Three different atoms in a one-dimensional trap

Atoms A, B and C of masses 1, 4 and 3 move on a continuous line, each in a harmonic trap with ħ = ω = 1. Pairs repel by gδ(x − x′), with g(AB) = 1, g(AC) = 3 and g(BC) = 5. E is the lowest level of odd parity of the internal motion, without the centre of mass's ½.

Bounds are rounded outwards (lower ones down, upper ones up). Gaps come from the printed numbers.

In mass-scaled coordinates this is a plane oscillator, where a pair of reduced mass μ makes a δ line of strength γ = g√μ: 1√(4/5) = 0.89443 for AB, 3√(3/4) = 2.5981 for AC and 5√(12/7) = 6.5465 for BC. Each ordering fills a wedge of angle φ, with cos²φ = (4/5) × (3/4)/1² = 3/5 (39.232°) for BAC, cos²φ = (4/5) × (12/7)/4² = 3/35 (72.976°) for ABC and cos²φ = (3/4) × (12/7)/3² = 1/7 (67.792°) for ACB. Free levels are 2, 2, 4, 4, 4, 4, 6, 6, …, and hard cores on all three pairs give 1 + 180°/72.976° in ABC, so 2 ≤ E ≤ 3.467.

In the free states with (1, 0) and (0, 1) quanta along and across AB, √π V = 0.89443 × [[1, 0], [0, 0]] + 2.5981 × [[3/5, 0.4899], [0.4899, 2/5]] + 6.5465 × [[3/35, −0.2799], [−0.2799, 32/35]] ≈ [[3.014, −0.560], [−0.560, 7.025]], with eigenvalues 2.937 and 7.102, so first order estimates 2 + 2.937/√π = 3.657, beyond even the hard-core value.

Weinstein weakens each line by letting it act on only n Hermite modes. With G their free resolvent, each negative eigenvalue of 1/γ + G(ε) is a level lifted above ε. Take ε = 2.81 and the mode x exp(−x²/2), which leaves 1.31 for the motion across. On one line G = Γ(−0.405)/2Γ(0.095) = −0.1846. Between lines whose directions differ by θ, √π G = Σⱼ C(2j, j) 4⁻ʲ cos²ʲ⁻¹θ (cos²θ − 2j sin²θ)/(2j + 2 − ε):
AB and AC, θ = 39.232°: √(3/5) × [−1/0.81 − (1/10)/1.19 − (9/40)/3.19 − (81/400)/5.19 − (2457/16000)/7.19 + …], so the whole series gives G = −0.6453
AB and BC, θ = 72.976°: √(3/35) × [−1/0.81 − (61/70)/1.19 − (45/392)/3.19 − (243/19600)/5.19 − 0.00124/7.19 + …], so G = −0.3313
AC and BC, θ = 180° − 67.792°: −√(1/7) × [−1/0.81 − (11/14)/1.19 − (69/392)/3.19 − (25/784)/5.19 − 0.00535/7.19 + …], so G = 0.4173.
On AB, AC and BC, 1/γ + G = [[1.1180 − 0.1846, −0.6453, −0.3313], [−0.6453, 0.3849 − 0.1846, 0.4173], [−0.3313, 0.4173, 0.1528 − 0.1846]], with eigenvalues −0.371, −0.0022 and 1.47. Of two free levels under 2.81, none can stay, so E ≥ 2.81. At 2.86, [[0.986, −0.616, −0.325], [−0.616, 0.253, 0.408], [−0.325, 0.408, 0.021]] lifts one of two, too few.

Rayleigh–Ritz with polynomials in each wedge's polar coordinates gives upper bounds. Gaps are relative to the shift from 2, about 0.823.
n | trial functions | lower | upper | gap | time
1 | 6 | 2.81 | 3.02 | 26% | 0.13 s
2 | 18 | 2.8215 | 2.8250 | 0.43% | 0.15 s
4 | 60 | 2.82255 | 2.82275 | 0.024% | 0.18 s
8 | 126 | 2.822705 | 2.822738 | 0.0040% | 0.27 s
16 | 270 | 2.8227310 | 2.8227369 | 0.00072% | 0.53 s
32 | 432 | 2.8227357 | 2.8227369 | 0.00015% | 1.5 s
So 2.8227357 ≤ E ≤ 2.8227369. Eight modes give 2.424 without AB (whose trial ⟨V⟩ is 0.268), 2.305 without AC (whose trial ⟨V⟩ is 0.071) and 2.102 without BC (whose trial ⟨V⟩ is 0.048).

The same methods enclose the other low levels of this symmetry.
level | free | bounds (lower at n = 8) | all cores hard
second | 2 | [3.221842, 3.221897] | 1 + 180°/67.792° ≈ 3.655 in ACB
third | 4 | [4.287799, 4.287807] | 3 + 180°/72.976° ≈ 5.467 in ABC
fourth | 4 | [4.76973, 4.76984] | 1 + 180°/39.232° ≈ 5.588 in BAC
fifth | 4 | [5.15276, 5.15298] | 3 + 180°/67.792° ≈ 5.655 in ACB
sixth | 4 | [5.382584, 5.382586] | 1 + 360°/72.976° ≈ 5.933 in ABC

Scaling all couplings:
g(AB), g(AC), g(BC) | lower at n = 16 | upper
0.1, 0.3, 0.5 | 2.1517935 | 2.1517937
0.5, 1.5, 2.5 | 2.5566929 | 2.5566952
2, 6, 10 | 3.0697542 | 3.0697637
10, 30, 50 | 3.374678 | 3.374690